A spin-6 Bose gas with collision energies 0, 4, 6, 5, 4, 5, 1: bounds for all particle numbers

N bosons of spin f = 6 share one spatial mode, so each has 13 states. With n_F the number of pairs of total spin F = 0, 2, 4, 6, 8, 10, 12,
H = 4 n₂ + 6 n₄ + 5 n₆ + 4 n₈ + 5 n₁₀ + n₁₂.
Bound the ground-state energy E_N for every N, and the energy per pair e = lim 2E_N/N².

After allowing for any numerical error, bounds are rounded outwards (lower ones down, upper ones up), and the certificate's constant and x_F terms down.

The energy per pair is linear in the fractions x_F of pairs with each F, and any condensate bounds it from above. In one Zeeman state the x_F are squared Clebsch–Gordan coefficients, and the energies are about 1 for |6⟩, 2.913 for |5⟩, 3.022 for |4⟩, 3.381 for |3⟩, 3.723 for |2⟩, 3.557 for |1⟩ and 3.229 for |0⟩. The lowest has x = (0, 0, 0, 0, 0, 0, 1). Among all superpositions of two Zeeman states, the following have the two lowest interior minima. The state √p |5⟩ + √(1 − p) |4⟩ has (67/23) p² + (9244/3059) (1 − p)² + (86/23) p(1 − p), which is at most 2.417171 at p = 21/40. The state √p |4⟩ + √(1 − p) |3⟩ has at most (9244/3059) p² + 3.3811704 (1 − p)² + 4.3537104 p(1 − p), which is at most 2.673451 at p = 0.588. A search over all 13 amplitudes finds nothing below the best of these, so e ≤ 1.000000, with x ≈ (0, 0, 0, 0, 0, 0, 1.000).

For k = 1, …, 12, the rank-k multipole's square, N + 2 Σ R_k(F) n_F with the 6j symbol R_k(F) = 13{6 6 F; 6 6 k}, isn't negative. So G_k = Σ R_k(F) x_F ≥ −1/(N − 1), which tends to 0. Minimizing over the x_F under such conditions bounds e from below. Start from e ≥ 0 at x₀ = 1, and each time impose the violated one that gains most. Only the closest runners-up are named, and bounds come from the unrounded minima.
1. G₁₁ = (−208012 x₀ + 100947 x₄ + 42504 x₆ + 5566 x₈ + 208 x₁₀ + x₁₂)/208012 is −1 there. Imposing G₁₁ ≥ 0 gives e ≥ 0.999995, at x₀ ≈ 0.000005 and x₁₂ ≈ 0.999995. In its place, G₉ (which was −1.0) would give 0.999557, G₇ (which was −1.0) would give 0.989886 and G₅ (which was −1.0) would give 0.915384.
All 12 now hold. As Σ x_F = 1,
4 x₂ + 6 x₄ + 5 x₆ + 4 x₈ + 5 x₁₀ + x₁₂ ≥ 0.9999951 + G₁₁ + 0.0000049 x₀ + 3.0000049 x₂ + 4.5147107 x₄ + 3.7956705 x₆ + 2.9732468 x₈ + 3.9990049 x₁₀,
so for every N, 0.9999951 N(N − 1) − N ≤ 2E_N ≤ N(N − 1). This certificate is rounded.

Before rounding, the two sides agree within 10⁻⁵, so no condensate beats the best one found by more than that, while the mean over all pair states is 337/91. Unrounded, the best condensate has, for k ≤ 8, G₁ ≈ 0.86, G₂ ≈ 0.63, G₃ ≈ 0.39, G₄ ≈ 0.21, G₅ ≈ 0.092, G₆ ≈ 0.034, G₇ ≈ 0.010, G₈ ≈ 0.0024.

At finite N, the bounds on E_N are:
N | ≥ (same certificate) | ≥ (linear program at this N) | ≤ (diagonalization) | ≤ (condensate)
4 | 3.9 | 3.9 | 6.0 | 6.0
5 | 7.4 | 7.4 | 10.0 | 10.0
6 | 11.9 | 11.9 | 15.0 | 15.0
8 | 23.9 | 23.9 | 28.0 | 28.0
9 | 31.4 | 31.4 | 36.0 | 36.0